Spectral gap of a quantum graph with twelve vertices and 18 wires

The wires are AB, AI, AK, BC, BJ, CD, CH, DE, EF, FG, HJ of length 1; BE, BG, DL, FH, FI, GJ, IJ of length 2. The Hamiltonian is −d²/dx², with ψ continuous and outgoing slopes that add up to zero at each vertex, so λ₁ = 0. Bound the gap λ₂. Does an extra wire raise it or lower it?

Bounds are rounded outwards (lower ones down, upper ones up). Percentages and ratios come from the printed bounds.

Cutting AK or DL disconnects the graph, so rearrangement compares it only with an interval of the same length 25 (Nicaise): λ₂ ≥ π²/625 ≥ 0.0157.

From above, take ψ linear on each wire, with A = −3, B = −1, C = 2, D = 6, E = 2, F = −1, G = −2, H = 0, I = −3, J = −2, K = −4, L = 12.

wire | ℓ | ∫ψ′² | ∫ψ | ∫ψ²
AB | 1 | 4 | −2 | 13/3
AI | 1 | 0 | −3 | 9
AK | 1 | 1 | −7/2 | 37/3
BC | 1 | 9 | 1/2 | 1
BE | 2 | 9/2 | 1 | 2
BG | 2 | 1/2 | −3 | 14/3
BJ | 1 | 1 | −3/2 | 7/3
CD | 1 | 16 | 4 | 52/3
CH | 1 | 4 | 1 | 4/3
DE | 1 | 16 | 4 | 52/3
DL | 2 | 18 | 18 | 168
EF | 1 | 9 | 1/2 | 1
FG | 1 | 1 | −3/2 | 7/3
FH | 2 | 1/2 | −1 | 2/3
FI | 2 | 2 | −4 | 26/3
GJ | 2 | 0 | −4 | 8
HJ | 1 | 4 | −1 | 4/3
IJ | 2 | 1/2 | −5 | 38/3
all | 25 | 91 | −1/2 | 823/3

With its mean removed, λ₂ ≤ 91/(823/3 − (−1/2)²/25) = 27300/82297 ≤ 0.3318.

On all such functions, ∫ψ′² − 0.3∫ψ² has the diagonal (2.7, 3.3, 2.7, 2.1, 2.1, 2.4, 1.5, 2.1, 1.5, 2.4, 0.9, 0.3) and the off-diagonals −1.05 for ℓ = 1 and −0.6 for ℓ = 2. Of its pivots 2.70, 2.89, 2.32, 1.62, 1.14, 1.44, 0.225, −4.54, 2.14, 5.70, 0.449, 0.047, one is negative, so these functions' gap exceeds 0.3. The rest of a general ψ vanishes at the vertices, adds its energy without a cross term, and costs at least π²/4. By Cauchy–Schwarz, 1/λ₂ ≤ 1/0.3 + 4/π², so λ₂ ≥ 0.2674. Dividing the wires into equal elements, the same two arguments give:

length | nodes | lower | upper | width/upper | time
1 | 19 | 0.2986 | 0.3080 | 3.1% | 3 ms
1/2 | 44 | 0.2999 | 0.3023 | 0.79% | 5 ms
1/4 | 94 | 0.30022 | 0.30080 | 0.19% | 9 ms
1/8 | 194 | 0.30030 | 0.30045 | 0.050% | 30 ms

On a wire of length ℓ, a solution of energy k² is fixed by its end values, which allows an exact count. The number of levels below k² is Σ⌊kℓ/π⌋ plus the number of negative Gaussian pivots of the vertex matrix with diagonal Σ cot kℓ and off-diagonals −1/sin kℓ.

Here every kℓ is below π, so only the pivots count.

k | pivots, A to L | count
0.54802 | 4.91, 5.19, 4.21, 2.91, 1.98, 2.44, 0.062, −81.7, 3.33, 9.19, 0.788, 1.1×10⁻⁵ | 1
0.54803 | 4.91, 5.19, 4.21, 2.91, 1.98, 2.44, 0.061, −82.0, 3.33, 9.19, 0.788, −3.1×10⁻⁵ | 2

The count alone gives 0.300325 ≤ λ₂ ≤ 0.300337, and its lower bound is 19 times the first one.

An extra wire adds both a connection and some length. The same count is repeated for four of the 66 pairs of vertices, starting where the trial ψ differs most.

added | ℓ | trial ψ at its vertices | new λ₂ ≥ | new λ₂ ≤ | change of midpoint
KL | 1 | −4, 12 | 0.38590 | 0.38591 | +28%
KL | 3 | −4, 12 | 0.23191 | 0.23192 | −23%
KL | 8 | −4, 12 | 0.094142 | 0.094143 | −69%
DH | 1 | 6, 0 | 0.34310 | 0.34311 | +14%
DH | 3 | 6, 0 | 0.29198 | 0.29199 | −2.8%
DH | 8 | 6, 0 | 0.14642 | 0.14643 | −51%
CF | 1 | 2, −1 | 0.30873 | 0.30874 | +2.8%
CF | 3 | 2, −1 | 0.30304 | 0.30305 | +0.90%
CF | 8 | 2, −1 | 0.16563 | 0.16564 | −45%
BH | 1 | −1, 0 | 0.30054 | 0.30055 | +0.07%
BH | 3 | −1, 0 | 0.29893 | 0.29894 | −0.46%
BH | 8 | −1, 0 | 0.16448 | 0.16449 | −45%

Among these, the largest rise is 28%, for KL of length 1, and the largest fall is 69%, for KL of length 8.